Envelope bounds from Coulomb and oscillator tangents

(a) A particle in three dimensions has H = −∇² + V with V = ln r + 8√(r² + 1) (ħ²/2m = 1). E(n, ℓ) is the level with n radial nodes and angular momentum ℓ. Enclose E(0, 0), E(0, 1) and E(0, 8).
(b) As in (a), with V = ln r + 8√(r² + 4).
(c) As in (a), with V = ln r + 8√(r² + 16).

Bounds are rounded outwards (lower ones down, upper ones up). Percentage gaps come from the rounded numbers as printed.

(a) Here V′ = 1/r + 8r/√(r² + 1), and
  (r²V′)′ = 8r²(2r² + 3)/(r² + 1)^(3/2) + 1 ≥ 0
  (V′/r)′ = −8r/(r² + 1)^(3/2) − 2/r³ ≤ 0
So V is convex in −1/r and concave in r². It lies above each tangent A − Z/r, with levels A − Z²/(2n + 2ℓ + 2)², and below each tangent B + ω²r², with levels B + ω(4n + 2ℓ + 3).

E(0, 0). The best Coulomb contact solves r³V′ = 2, near r = 0.693. At r = 2/3, Z = r²V′ = 2/3 + 64√13/117 and A = V + rV′ = 1 + 136√13/39 + ln(2/3), so E ≥ 1 + 136√13/39 + ln(2/3) − (1/3 + 32√13/117)² > 11.42. For the oscillator r³V′ = 9/2 near 0.888. At r = 4/5, ω² = V′/(2r) = 25/32 + 20√41/41 and B = V − rV′/2 = −1/2 + 264√41/205 + ln(4/5), so E ≤ −1/2 + 264√41/205 + ln(4/5) + 3√(25/32 + 20√41/41) < 13.46.

E(0, 1). The best Coulomb contact solves r³V′ = 8, near r = 1.06. At r = 1, Z = r²V′ = 1 + 4√2 and A = V + rV′ = 1 + 12√2, so E ≥ 1 + 12√2 − (1/4 + √2)² > 15.20. For the oscillator r³V′ = 25/2 near 1.21. At r = 5/4, ω² = V′/(2r) = 8/25 + 16√41/41 and B = V − rV′/2 = −1/2 + 57√41/41 + ln(5/4), so E ≤ −1/2 + 57√41/41 + ln(5/4) + 5√(8/25 + 16√41/41) < 17.02.

E(0, 8). The best Coulomb contact solves r³V′ = 162, near r = 2.74. At r = 8/3, Z = r²V′ = 8/3 + 4096√73/657 and A = V + rV′ = 1 + 1096√73/219 + ln(8/3), so E ≥ 1 + 1096√73/219 + ln(8/3) − (4/27 + 2048√73/5913)² > 35.08. For the oscillator r³V′ = 361/2 near 2.84. At r = 11/4, ω² = V′/(2r) = 8/121 + 16√137/137 and B = V − rV′/2 = −1/2 + 153√137/137 + ln(11/4), so E ≤ −1/2 + 153√137/137 + ln(11/4) + 19√(8/121 + 16√137/137) < 36.33.

The bounds, and their gap as a share of the state's kinetic energy, are
level | lower | upper | numerical (uncertified) | kinetic energy (uncertified) | gap
E(0, 0) | 11.42 | 13.46 | 13.083 | 2.73 | 75%
E(0, 1) | 15.20 | 17.02 | 16.691 | 4.10 | 44%
E(0, 8) | 35.08 | 36.33 | 36.029 | 11.1 | 11%

(b) Here V′ = 1/r + 8r/√(r² + 4), and
  (r²V′)′ = 16r²(r² + 6)/(r² + 4)^(3/2) + 1 ≥ 0
  (V′/r)′ = −8r/(r² + 4)^(3/2) − 2/r³ ≤ 0
So V is convex in −1/r and concave in r².

E(0, 0). The best Coulomb contact solves r³V′ = 2, near r = 0.781. At r = 3/4, Z = r²V′ = 3/4 + 27√73/146 and A = V + rV′ = 1 + 164√73/73 + ln(3/4), so E ≥ 1 + 164√73/73 + ln(3/4) − (3/8 + 27√73/292)² > 18.54. For the oscillator r³V′ = 9/2 near 0.995. At r = 1, ω² = V′/(2r) = 1/2 + 4√5/5 and B = V − rV′/2 = 36√5/5 − 1/2, so E ≤ 36√5/5 − 1/2 + 3√(1/2 + 4√5/5) < 20.14.

E(0, 1). The best Coulomb contact solves r³V′ = 8, near r = 1.18. At r = 6/5, Z = r²V′ = 6/5 + 432√34/425 and A = V + rV′ = 1 + 344√34/85 + ln(6/5), so E ≥ 1 + 344√34/85 + ln(6/5) − (3/10 + 108√34/425)² > 21.60. For the oscillator r³V′ = 25/2 near 1.34. At r = 4/3, ω² = V′/(2r) = 9/32 + 6√13/13 and B = V − rV′/2 = −1/2 + 176√13/39 + ln(4/3), so E ≤ −1/2 + 176√13/39 + ln(4/3) + 5√(9/32 + 6√13/13) < 23.04.

E(0, 8). The best Coulomb contact solves r³V′ = 162, near r = 2.86. At r = 14/5, Z = r²V′ = 14/5 + 5488√74/925 and A = V + rV′ = 1 + 984√74/185 + ln(14/5), so E ≥ 1 + 984√74/185 + ln(14/5) − (7/45 + 2744√74/8325)² > 38.83. For the oscillator r³V′ = 361/2 near 2.96. At r = 3, ω² = V′/(2r) = 1/18 + 4√13/13 and B = V − rV′/2 = −1/2 + 68√13/13 + ln 3, so E ≤ −1/2 + 68√13/13 + ln 3 + 19√(1/18 + 4√13/13) < 39.97.

The bounds, and their gap as a share of the state's kinetic energy, are
level | lower | upper | numerical (uncertified) | kinetic energy (uncertified) | gap
E(0, 0) | 18.54 | 20.14 | 19.892 | 2.22 | 72%
E(0, 1) | 21.60 | 23.04 | 22.833 | 3.40 | 42%
E(0, 8) | 38.83 | 39.97 | 39.754 | 10.2 | 11%

(c) Here V′ = 1/r + 8r/√(r² + 16), and
  (r²V′)′ = 16r²(r² + 24)/(r² + 16)^(3/2) + 1 ≥ 0
  (V′/r)′ = −8r/(r² + 16)^(3/2) − 2/r³ ≤ 0
So V is convex in −1/r and concave in r².

E(0, 0). The best Coulomb contact solves r³V′ = 2, near r = 0.888. At r = 5/6, Z = r²V′ = 5/6 + 250√601/5409 and A = V + rV′ = 1 + 2504√601/1803 + ln(5/6), so E ≥ 1 + 2504√601/1803 + ln(5/6) − (5/12 + 125√601/5409)² > 33.89. For the oscillator r³V′ = 9/2 near 1.14. At r = 5/4, ω² = V′/(2r) = 8/25 + 16√281/281 and B = V − rV′/2 = −1/2 + 537√281/281 + ln(5/4), so E ≤ −1/2 + 537√281/281 + ln(5/4) + 3√(8/25 + 16√281/281) < 35.15.

E(0, 1). The best Coulomb contact solves r³V′ = 8, near r = 1.34. At r = 4/3, Z = r²V′ = 4/3 + 64√10/45 and A = V + rV′ = 1 + 176√10/15 + ln(4/3), so E ≥ 1 + 176√10/15 + ln(4/3) − (1/3 + 16√10/45)² > 36.26. For the oscillator r³V′ = 25/2 near 1.53. At r = 3/2, ω² = V′/(2r) = 2/9 + 8√73/73 and B = V − rV′/2 = −1/2 + 274√73/73 + ln(3/2), so E ≤ −1/2 + 274√73/73 + ln(3/2) + 5√(2/9 + 8√73/73) < 37.36.

E(0, 8). The best Coulomb contact solves r³V′ = 162, near r = 3.14. At r = 16/5, Z = r²V′ = 16/5 + 8192√41/1025 and A = V + rV′ = 1 + 1824√41/205 + ln(16/5), so E ≥ 1 + 1824√41/205 + ln(16/5) − (8/45 + 4096√41/9225)² > 50.00. For the oscillator r³V′ = 361/2 near 3.23. At r = 10/3, ω² = V′/(2r) = 9/200 + 6√61/61 and B = V − rV′/2 = −1/2 + 776√61/183 + ln(10/3), so E ≤ −1/2 + 776√61/183 + ln(10/3) + 19√(9/200 + 6√61/61) < 50.96.

The bounds, and their gap as a share of the state's kinetic energy, are
level | lower | upper | numerical (uncertified) | kinetic energy (uncertified) | gap
E(0, 0) | 33.89 | 35.15 | 34.930 | 1.73 | 73%
E(0, 1) | 36.26 | 37.36 | 37.219 | 2.65 | 42%
E(0, 8) | 50.00 | 50.96 | 50.840 | 8.56 | 11%